Weighted cluster bounds for the spinless t–V model on a two-dimensional net with four-rings, hexagons and four sites per cell at n = 1/2

Spinless fermions move on an infinite two-dimensional lattice with sites A, B, C and D in each cell. Each cell's bonds, with the far end's cell offset in brackets, are of four types:
  α: A–D, D–A(0,1)
  β: B–C, B–C(0,1)
  γ: C–D, C–D(0,1)
  δ: B–D(1,0)
Coordination numbers are 2 for A, 3 for B, 4 for C, and 5 for D.

  H = Σ_bonds [−t T_ij + V q_i q_j],

with T_ij = c†_i c_j + h.c. and q_i = n_i − ½. Here t = 1 and V = 1. There are n = 1/2 fermions per site, or 2 per cell, and e is the ground-state energy per site. How well do clusters of 2 to 14 sites bound e from below?

Bounds are rounded outwards (lower ones down, upper ones up). Unless stated otherwise, gaps and percentages come from the printed numbers.

Single bonds. First write H as a sum of two-site operators h.
  α, 2 per cell (1 = A, 2 = D): h = −T_12 + q_1 q_2. With N = 0 to 2 fermions the lowest levels are 0.25, −1.25 and 0.25.
  β, 2 per cell (1 = B, 2 = C): the same h as α.
  γ, 2 per cell (1 = C, 2 = D): the same h as α.
  δ, 1 per cell (1 = B, 2 = D): the same h as α.
The minima add, so e ≥ [2 × (−1.25) + 2 × (−1.25) + 2 × (−1.25) − 1.25]/4 = −2.1875.

Upper bounds come from trial states. Uncorrelated sites, filled at random, have energy 0. A Hartree–Fock state in a doubled cell (densities that differ by up to 0.61 on equivalent sites) gives e ≤ −0.8859. Separate strips holding 13/14 of the bonds, in matrix-product states of bond dimension 50, give e ≤ −0.8631. A gap is the distance from a lower bound to −0.8859, relative to the energy 0.8859 gained over the uncorrelated sites.

Anderson's clusters. Averaging a ground state over the lattice's symmetries keeps its energy and gives equivalent terms equal means. So if a cluster operator h has the same total coefficient, for each type of term, as one cell of H, then 4e = ⟨h⟩, which is at least the lowest level λ of h over all sectors of particle number. Particle–hole symmetry makes a chemical potential unnecessary. A cluster's means refer to the lowest state of h, or to a mixture if there are several. Several clusters (I, II, …) may share h, and then their λ add. In equal sharing, each of them counts once for every symmetric copy that it has per cell. The table gives the lower bound on e when each total is shared equally, and when the shares are optimized. Sites are named by position, so B10 is site B of cell (1,0).
row | sites | shape | bonds | largest sector | equal weights | optimized | gap | seconds
(a) | C00 D00 A01; B00 C00 D10 | path; path | 1α 1γ; 1β 1δ | 3 | −1.5212 | −1.5212 | 72% | <0.1
(b) | B00 C00 A01 D01; B00 A10 D10 A11 | path; star | 1α 1β 1γ; 2α 1δ | 6 | −1.4501 | −1.3563 | 53% | <0.1
(c) | B00 C00 D01 D10; C00 D00 A01 D01 | path; 4-ring | 1β 1γ 1δ; 2α 2γ | 6 | −1.3431 | −1.2892 | 46% | <0.1
(d) | B01 B10 C10 A11 D11 | tree | 1α 1β 1γ 1δ | 10 | −1.4052 | −1.4052 | 59% | <0.1
(e) | B01 C01 C10 A11 D11 | tree | 1α 1β 1γ 1δ | 10 | −1.4894 | −1.4894 | 68% | <0.1
(f) | B01 B10 C10 A11 C11 D11 | 4-ring, two dangling sites | 1α 2β 2γ 1δ | 20 | −1.1702 | −1.1702 | 32% | <0.1
(g) | B00 C00 A01 C01 D01 D10 | 4-ring, two dangling sites | 1α 2β 2γ 1δ | 20 | −1.2168 | −1.2168 | 37% | <0.1
(h) | B01 B10 C10 D10 A11 C11 D11 | two 4-rings, one dangling site | 2α 2β 3γ 1δ | 35 | −1.1763 | −1.1218 | 27% | 0.1
(i) | B00 B01 C01 D01 A02 D02 D10 | 4-ring, three dangling sites | 2α 2β 2γ 1δ | 35 | −1.1906 | −1.1496 | 30% | <0.1
(j) | B01 B10 C10 D10 A11 C11 D11 A12 | two 4-rings, two dangling sites | 3α 2β 3γ 1δ | 70 | −1.1120 | −1.0212 | 15% | 0.2
(k) | B00 C00 B01 C01 D01 A02 D02 D10 | two 4-rings, two dangling sites | 2α 3β 3γ 1δ | 70 | −1.2069 | −1.0870 | 23% | 0.2
(l) | B01 B10 C10 D10 A11 C11 D11 A12 D12 | three 4-rings, one dangling site | 4α 2β 4γ 1δ | 126 | −1.1663 | −1.0169 | 15% | 0.1
(m) | B02 B10 B11 C11 D11 A12 C12 D12 A13 | two 4-rings, three dangling sites | 3α 3β 3γ 1δ | 126 | −1.1198 | −1.0057 | 14% | 0.2
(n) | B02 B10 B11 C11 D11 A12 C12 D12 A13 D13 | three 4-rings, two dangling sites | 4α 3β 4γ 1δ | 252 | −1.1780 | −1.0032 | 13% | 0.7
(o) | B02 B10 B11 C11 D11 A12 C12 D12 A13 D21 | two 4-rings, four dangling sites | 3α 3β 3γ 2δ | 252 | −1.0724 | −0.9794 | 11% | 0.5
(p) | B00 C00 B01 C01 D01 A02 C02 D02 C10 D10 A11 D11 | four 4-rings, two 6-rings | 4α 4β 6γ 2δ | 924 | −1.0515 | −1.0249 | 16% | 0.6
(q) | B02 B10 B11 C11 D11 A12 B12 C12 D12 A13 D13 D21 | three 4-rings, four dangling sites | 4α 4β 4γ 2δ | 924 | −1.1180 | −0.9679 | 9.3% | 0.9
(r) | B00 B01 C01 B02 C02 D02 B10 C10 D10 A11 C11 D11 A12 D12 | four 4-rings, four 6-rings | 4α 6β 6γ 3δ | 3432 | −1.0447 | −0.9635 | 8.8% | 4
(s) | B02 B10 C10 B11 C11 D11 A12 B12 C12 D12 A13 D13 D20 D21 | four 4-rings, four dangling sites | 4α 5β 5γ 3δ | 3432 | −1.0548 | −0.9545 | 7.7% | 13
With equal weights (d), (e), (h), (i), (k), (l), (m), (n), (q) and (s) each lose to some smaller cluster. Optimized, (j) with 8 sites beats every equal-weight row. At equal size, optimized (m) beats (l), (o) beats (n), (q) beats (p) and (s) beats (r) despite having fewer bonds.

Number the sites as listed, from 1. Row (b) has bonds α 34, β 12, γ 24 in I and α 23 34, δ 13 in II. Its optimized weights round to
  h on I = −2 T_12 − 2 T_24 + 2 q_1 q_2 + 2 q_2 q_4.
  h on II = −2(T_23 + T_34)/2 − T_13 + 2(q_2 q_3 + q_3 q_4)/2 + q_1 q_3.
With 0, 1, 2, … fermions the lowest levels are about 1.00, −3.372, −3.372, −3.372, 1.00 on I; 0.75, −2.053, −1.98, −2.053, 0.75 on II. The proved minima give e ≥ [−3.3723 − 2.0528]/4 ≥ −1.3563.

Row (c) has bonds β 12, γ 23, δ 14 in I and α 23 34, γ 12 14 in II. Its optimized weights round to
  h on I = −2 T_12 − T_14 + 2 q_1 q_2 + 2.7 q_2 q_3 + q_1 q_4.
  h on II = −2(T_23 + T_34)/2 − 2(T_12 + T_14)/2 + 2(q_2 q_3 + q_3 q_4)/2 − 0.7(q_1 q_2 + q_1 q_4)/2.
The levels are about 1.42, −2.66, −2.987, −2.66, 1.42 on I; 0.32, −2.11, −2.169, −2.11, 0.32 on II. The proved minima give e ≥ [−2.9875 − 2.1691]/4 ≥ −1.2892.

Row (m) has bonds α 56 68 89, β 24 34 37, γ 45 48 78, δ 18. In its certificate, h is the sum over rows of the coefficient times the average of the operators.
operators | equal share | mean at equal shares (uncertified) | optimized coefficient, rounded
T_ij on α bonds, total −2:
  T_56 | 1/3 | 0.87 | −0.08
  T_68 | 1/3 | 0.26 | −0.95
  T_89 | 1/3 | 0.46 | −0.97
T_ij on β bonds, total −2:
  T_24 | 1/3 | 0.83 | −0.77
  T_34 | 1/3 | 0.34 | −0.88
  T_37 | 1/3 | 0.87 | −0.35
T_ij on γ bonds, total −2:
  T_45 | 1/3 | 0.34 | −0.35
  T_48 | 1/3 | 0.16 | −0.98
  T_78 | 1/3 | 0.26 | −0.67
q_i q_j on α bonds, total 2:
  q_5 q_6 | 1/3 | −0.20 | −0.16
  q_6 q_8 | 1/3 | −0.04 | 1.18
  q_8 q_9 | 1/3 | −0.08 | 0.98
q_i q_j on β bonds, total 2:
  q_2 q_4 | 1/3 | −0.19 | 0.68
  q_3 q_4 | 1/3 | −0.06 | 1.4
  q_3 q_7 | 1/3 | −0.20 | −0.08
q_i q_j on γ bonds, total 2:
  q_4 q_5 | 1/3 | −0.06 | 0.37
  q_4 q_8 | 1/3 | −0.03 | 1.18
  q_7 q_8 | 1/3 | −0.04 | 0.45
The terms that leave no choice add −T_18 + q_1 q_8.
The levels are about 1.75, −2.19, −3.85, −4.022, −4.023, −4.023, −4.022, −3.85, −2.19, 1.75. The proved minimum gives e ≥ −4.0226/4 ≥ −1.0057. Equal weights let ⟨T_56⟩ exceed ⟨T_68⟩ by 0.61, and the optimum brings both to about 0.51.

Reweighting (m) gains 0.1141, or 49% of its gap at equal weights. By the unrounded bounds of separate runs, reweighting only T_ij gives 86% of that gain and only q_i q_j gives 72%.

The gap 0.1198 of (m) splits among the terms of H by the difference of their uncertified means:
term | coefficient per site | mean in the bound | in the best trial state | part of the gap
T_ij on α bonds | −0.5 | 0.506 | 0.478 | 0.014
T_ij on β bonds | −0.5 | 0.635 | 0.492 | 0.072
T_ij on γ bonds | −0.5 | 0.252 | 0.249 | 0.002
T_ij on δ bonds | −0.25 | 0.522 | 0.386 | 0.034
q_i q_j on α bonds | 0.5 | −0.114 | −0.123 | −0.005
q_i q_j on β bonds | 0.5 | −0.136 | −0.122 | 0.007
q_i q_j on γ bonds | 0.5 | −0.049 | −0.071 | −0.011
q_i q_j on δ bonds | 0.25 | −0.117 | −0.089 | 0.007

Result: −0.9545 ≤ e ≤ −0.8859, a gap of 7.7%. The lower bound comes from row (s), by a separate certificate that is not shown.